Exactly solvable pieces for the mixed-spin (1, 5/2) Heisenberg model on a bond-depleted pyrochlore lattice, J = (1, 1, 1, 1)

Spins 1 (A sites) and 5/2 (B sites) sit on an infinite pyrochlore lattice with 1/3 of its bonds removed. Its 3D cell has eight sites (A1 to A4, B1 to B4), and A4(0,0,1) is A4 shifted by (0,0,1) cells. Each cell's 16 bonds form four symmetry classes:
class 1, J₁ = 1: A1–A2, A1–A3, A2–A4(0,0,1), A3–A4 (making chains)
class 2, J₂ = 1: A1–B2, A2–B1, A3–B3, A4–B4(0,0,−1) (making dimers)
class 3, J₃ = 1: A1–B4(0,1,0), A2–B3(−1,0,1), A3–B1(1,0,0), A4–B2(0,−1,0) (making dimers)
class 4, J₄ = 1: A1–B1, A2–B4, A3–B2, A4–B3 (making dimers)
H = Σ J Sᵢ·Sⱼ counts each bond once, with ħ = 1. Bound the ground-state energy per site, e.

Decimal bounds are rounded outwards (lower ones down, upper ones up). Gaps and percentages come from the printed numbers.

Let cₖ be the mean of ⟨S·S⟩ over class k. The classes have 1/2, 1/2, 1/2 and 1/2 bonds per site, so e = (1/2)c₁ + (1/2)c₂ + (1/2)c₃ + (1/2)c₄. An operator inequality on a small piece, averaged over its symmetry copies, constrains c₁, c₂, c₃ and c₄ in any state. Minimizing e under such constraints gives a lower bound. A piece's sites are numbered as listed, and a sum of spins shares its letter with its quantum number.

Single bonds allow −2 ≤ c₁ ≤ 1 for spins 1 and 1 and −7/2 ≤ c₂, c₃, c₄ ≤ 5/2 for spins 1 and 5/2, so e ≥ −25/4, with the optimum c = (−2, −7/2, −7/2, −7/2).

Stars.
(a) On the four-arm star {A1, A2, B1, B2, B4(0,1,0)}, K = S₂+S₃+S₄+S₅ and T = S₁+K give S₁·K = (1/2)T(T+1) − (1/2)K(K+1) − 1, with minimum −19/2 at (K, T) = (17/2, 15/2) (next −17/2 at (15/2, 13/2), then −15/2 at (13/2, 11/2)). Its bonds 1–2 (class 1), 1–4 (class 2), 1–5 (class 3) and 1–3 (class 4) give c₁ + c₂ + c₃ + c₄ ≥ −19/2, which the last optimum's −25/2 violates.
By (a), e = (1/2)(c₁ + c₂ + c₃ + c₄) ≥ −19/4, now at c = (−1, −5/2, −7/2, −5/2).

Simplices.
(b) On the triangle {A1, A2, B1}, T = S₁+S₂+S₃ gives S₁·S₂ + S₁·S₃ + S₂·S₃ = (1/2)T(T+1) − 51/8, with minimum −6 at T = 1/2 (next −9/2 at 3/2, then −2 at 5/2). Its bonds 1–2 (class 1), 2–3 (class 2) and 1–3 (class 4) give c₁ + c₂ + c₄ ≥ −6, which the last optimum's −6 just meets.
They gain nothing, as c = (−1, −5/2, −7/2, −5/2) still satisfies the one inequality kept for these pieces.

Pieces with weighted inner bonds.
(c) On the tailed triangle {A1, B4(0,1,0), A2, B1}, K = S₃+S₄, L = S₂+K and T = S₁+L give 5S₁·L + 2S₃·S₄ = (5/2)T(T+1) − (5/2)L(L+1) + K(K+1) − 63/4, with minimum −32 at (K, L, T) = (3/2, 4, 3) and (5/2, 5, 4) (next −30 at (7/2, 6, 5)). Its bonds 1–3 (class 1), 3–4 (class 2), 1–2 (class 3) and 1–4 (class 4), counted with their weights, give 5c₁ + 2c₂ + 5c₃ + 5c₄ ≥ −32, which the last optimum's −40 violates.
(d) On the 5-site piece {A1, B2, B4(0,1,0), A2, B1}, K = S₄+S₅, L = S₂+S₃+K and T = S₁+L give 5S₁·L + 2S₄·S₅ = (5/2)T(T+1) − (5/2)L(L+1) + K(K+1) − 63/4, with minimum −89/2 at (K, L, T) = (3/2, 13/2, 11/2) and (5/2, 15/2, 13/2) (next −85/2 at (7/2, 17/2, 15/2)). Its bonds 1–4 (class 1), 1–2, 4–5 (class 2), 1–3 (class 3) and 1–5 (class 4), counted with their weights, give 5c₁ + 7c₂ + 5c₃ + 5c₄ ≥ −89/2, which the last optimum's −105/2 violates.
By (c) and (d), e = (1/25)(5c₁ + 2c₂ + 5c₃ + 5c₄) + (3/50)(5c₁ + 7c₂ + 5c₃ + 5c₄) ≥ −32/25 − 267/100 = −79/20, now at c = (3/5, −5/2, −7/2, −5/2).

Trial states give upper bounds.
Put B1, B2, B3 and B4 down and A1, A2, A3 and A4 up in every cell. Then 0 of 4, 4 of 4, 4 of 4 and 4 of 4 bonds are antiparallel, so c = (1, −5/2, −5/2, −5/2) and e ≤ −13/4 = −3.25.
On each antiparallel bond, with i up and j down, now apply exp(−2iθ SˣᵢSʸⱼ), and write s = sin θ, u = cos θ. These gates commute, and a partner of spin S shortens a site's mean spin by u^(2S). Summing 2S over a site's partners gives m = 15 (A1, A2, A3, A4) and 6 (B1, B2, B3, B4). With g = uᵐ⁻¹, a gated bond's ⟨S·S⟩ is multiplied by gᵢgⱼ + s(gᵢ + gⱼ), and any other's by u^(2S) for each partner that its ends don't share:
  c₁ = u²⁰
  c₂ = −(5/2)u¹⁹ − (5/2)su⁵ − (5/2)su¹⁴
  c₃ = −(5/2)u¹⁹ − (5/2)su⁵ − (5/2)su¹⁴
  c₄ = −(5/2)u¹⁹ − (5/2)su⁵ − (5/2)su¹⁴
At s = 0.11, c ≈ (0.885380, −2.746258, −2.746258, −2.746258) and e ≤ −3.6766.

Each row keeps the pieces above it, except in the last column. Gaps run from the exact fractions above to the −3.6766 of the gated state, relative to its magnitude.
pieces added | inequalities kept for these pieces (the strongest for each left side) | e ≥ | gap | e ≥ from these and single bonds
single bonds | 8 | −6.2500 | 70% | −6.2500
stars | 19 | −4.7500 | 29% | −4.7500
simplices | 1 | −4.7500 | 29% | −4.7500
pieces with weighted inner bonds | 80 | −3.9500 | 7.4% | −3.9500
The last column also rests on:
  for simplices, e = (1/2)c₃ + (1/2)(c₁ + c₂ + c₄) ≥ −7/4 − 3 = −19/4
Of the inequalities kept in all rows together, 96 aren't printed above, as no bound in the table needs them.

So −3.9500 ≤ e ≤ −3.6766. The gated state leaves slack 3.4718 in (c) and 2.2405 in (d). Multiplied by 1/25 and 3/50, that is 51% and 49% of the gap of 0.2734. With e ≤ −3.6766, the inequalities above force c₂ ≤ −1.588; c₃ ≤ −1.353; c₄ ≤ 1.647.

Varying J₄ alone also uses:
  5c₁ + 5c₂ + 5c₃ + 2c₄ ≥ −32, from weights 5 (1–2, 1–3, 1–4) and 2 (3–4) on the tailed triangle {A1, B4(0,1,0), A3, B2}
  7c₁ + 7c₂ + 7c₃ + 2c₄ ≥ −44, from weights 7 (1–2, 1–3, 1–4) and 2 (3–4) on the tailed triangle {A1, B4(0,1,0), A3, B2}
  5c₁ + 5c₂ + 5c₃ + 7c₄ ≥ −89/2, from weights 5 (1–2, 1–3, 1–4, 1–5) and 2 (4–5) on the 5-site piece {A1, B1, B4(0,1,0), A3, B2}
The bound is then a broken line:
J₄ | optimal c | e ≥
0 to 2/7 | (−1, −5/2, −7/2, 5/2) | −7/2 + (5/4)J₄
2/7 to 2/5 | (−1, −3/2, −7/2, −1) | −3 − (1/2)J₄
2/5 to 7/5 | (3/5, −5/2, −7/2, −5/2) | −27/10 − (5/4)J₄
7/5 to 2 | (1/3, −11/6, −5/2, −7/2) | −2 − (7/4)J₄